A particle in a wavy disc with the harmonics 3 and 6

A hard wall follows (0.8ρ cos t, ρ sin t), with ρ = 1 + 0.1 cos 3t − 0.02 cos 6t. Bound the lowest eigenvalue λ of the continuum −∇² inside.

Bounds, including those on the sums u and v, are rounded outwards (lower ones down, upper ones up). Percentages come from the printed bounds.

The area is 0.80416π, so Faber–Krahn gives λ ≥ 7.191. In polar coordinates, these two sums solve −∇²ψ = k²ψ exactly, for k = 2.72 and 2.81:

u = J₀(2.72r) + 0.07 J₁(2.72r) cos θ − 0.32 J₂(2.72r) cos 2θ + 0.62 J₃(2.72r) cos 3θ − 0.27 J₄(2.72r) cos 4θ − 0.05 J₅(2.72r) cos 5θ − 9.4 J₆(2.72r) cos 6θ
v = J₀(2.81r) + 0.08 J₁(2.81r) cos θ − 0.29 J₂(2.81r) cos 2θ + 0.62 J₃(2.81r) cos 3θ − 0.26 J₄(2.81r) cos 4θ − 0.07 J₅(2.81r) cos 5θ − 7.7 J₆(2.81r) cos 6θ

Along the part of the wall that symmetry doesn't repeat, with each term rounded to three decimals and left out if that gives zero:

t | r, θ | u on the wall | v on the wall
0° | 0.864, 0.0° | 0.029 + 0.037 − 0.135 + 0.117 − 0.016 − 0.001 − 0.028 = 0.003 | −0.012 + 0.041 − 0.126 + 0.126 − 0.017 − 0.001 − 0.028 = −0.017
15° | 0.873, 18.5° | 0.016 + 0.035 − 0.109 + 0.068 − 0.005 + 0.011 = 0.016 | −0.024 + 0.039 − 0.102 + 0.073 − 0.005 + 0.011 = −0.008
30° | 0.871, 35.8° | 0.018 + 0.030 − 0.043 − 0.036 + 0.013 + 0.001 + 0.024 = 0.007 | −0.023 + 0.033 − 0.040 − 0.039 + 0.014 + 0.001 + 0.024 = −0.030
45° | 0.842, 51.3° | 0.062 + 0.024 + 0.029 − 0.099 + 0.013 − 0.015 = 0.014 | 0.021 + 0.026 + 0.027 − 0.107 + 0.014 − 0.015 = −0.034
60° | 0.839, 65.2° | 0.065 + 0.016 + 0.085 − 0.106 + 0.002 − 0.001 − 0.020 = 0.041 | 0.024 + 0.018 + 0.080 − 0.114 + 0.003 − 0.001 − 0.020 = −0.010
75° | 0.918, 77.9° | −0.047 + 0.007 + 0.130 − 0.079 − 0.013 − 0.001 + 0.012 = 0.009 | −0.087 + 0.008 + 0.121 − 0.085 − 0.014 − 0.001 + 0.012 = −0.046
90° | 1.020, 90.0° | −0.174 + 0.152 − 0.028 + 0.070 = 0.020 | −0.211 + 0.140 − 0.030 + 0.069 = −0.032
105° | 1.058, 102.1° | −0.216 − 0.006 + 0.141 + 0.105 − 0.021 + 0.002 + 0.026 = 0.031 | −0.250 − 0.006 + 0.128 + 0.112 − 0.022 + 0.003 + 0.025 = −0.010
120° | 1.030, 114.8° | −0.186 − 0.012 + 0.099 + 0.163 + 0.005 + 0.001 − 0.063 = 0.007 | −0.222 − 0.013 + 0.091 + 0.173 + 0.005 + 0.002 − 0.062 = −0.026
135° | 0.970, 128.7° | −0.114 − 0.020 + 0.033 + 0.135 + 0.021 − 0.033 = 0.022 | −0.153 − 0.022 + 0.030 + 0.144 + 0.023 − 0.032 = −0.010
150° | 0.871, 144.2° | 0.018 − 0.030 − 0.043 + 0.036 + 0.013 − 0.001 + 0.024 = 0.017 | −0.023 − 0.033 − 0.040 + 0.039 + 0.014 − 0.001 + 0.024 = −0.020
165° | 0.757, 161.5° | 0.189 − 0.038 − 0.094 − 0.049 − 0.003 + 0.005 = 0.010 | 0.151 − 0.043 − 0.088 − 0.053 − 0.003 + 0.005 = −0.031
180° | 0.704, 180.0° | 0.273 − 0.041 − 0.107 − 0.072 − 0.008 − 0.009 = 0.036 | 0.236 − 0.046 − 0.101 − 0.078 − 0.008 − 0.009 = −0.006

A fine grid with a bound on the second derivative proves u ≥ 0.0015 and v ≤ −0.0051 on the whole wall. As v(0) = 1, a nodal domain of v lies inside, so λ ≤ 2.81² = 7.8961. If u were negative somewhere inside, that nodal domain would have the level 2.72², and so by Faber–Krahn an area of at least 0.7816π. For r ≤ 0.2, |Jₘ(x)| ≤ (x/2)ᵐ/m! gives u ≥ J₀(0.544) − 0.034 > 0. The remaining area 0.76416π is too small. So u is positive, and by Barta λ ≥ 2.72² = 7.3984. Linear programs for the coefficients, which must leave a margin for the gaps in the grid, give:

highest order | lower | upper | gap/upper | time
0 | 5.1 | 11.7 | 56% | 0.2 s
1 | 5.42 | 9.32 | 42% | 0.5 s
2 | 6.36 | 9.29 | 32% | 0.3 s
4 | 7.11 | 8.12 | 12% | 0.4 s
7 | 7.44 | 7.80 | 4.6% | 0.6 s
11 | 7.53 | 7.70 | 2.2% | 1.1 s
17 | 7.598 | 7.639 | 0.54% | 1.5 s

The best lower bound, 7.598, beats Faber–Krahn by 5.7%.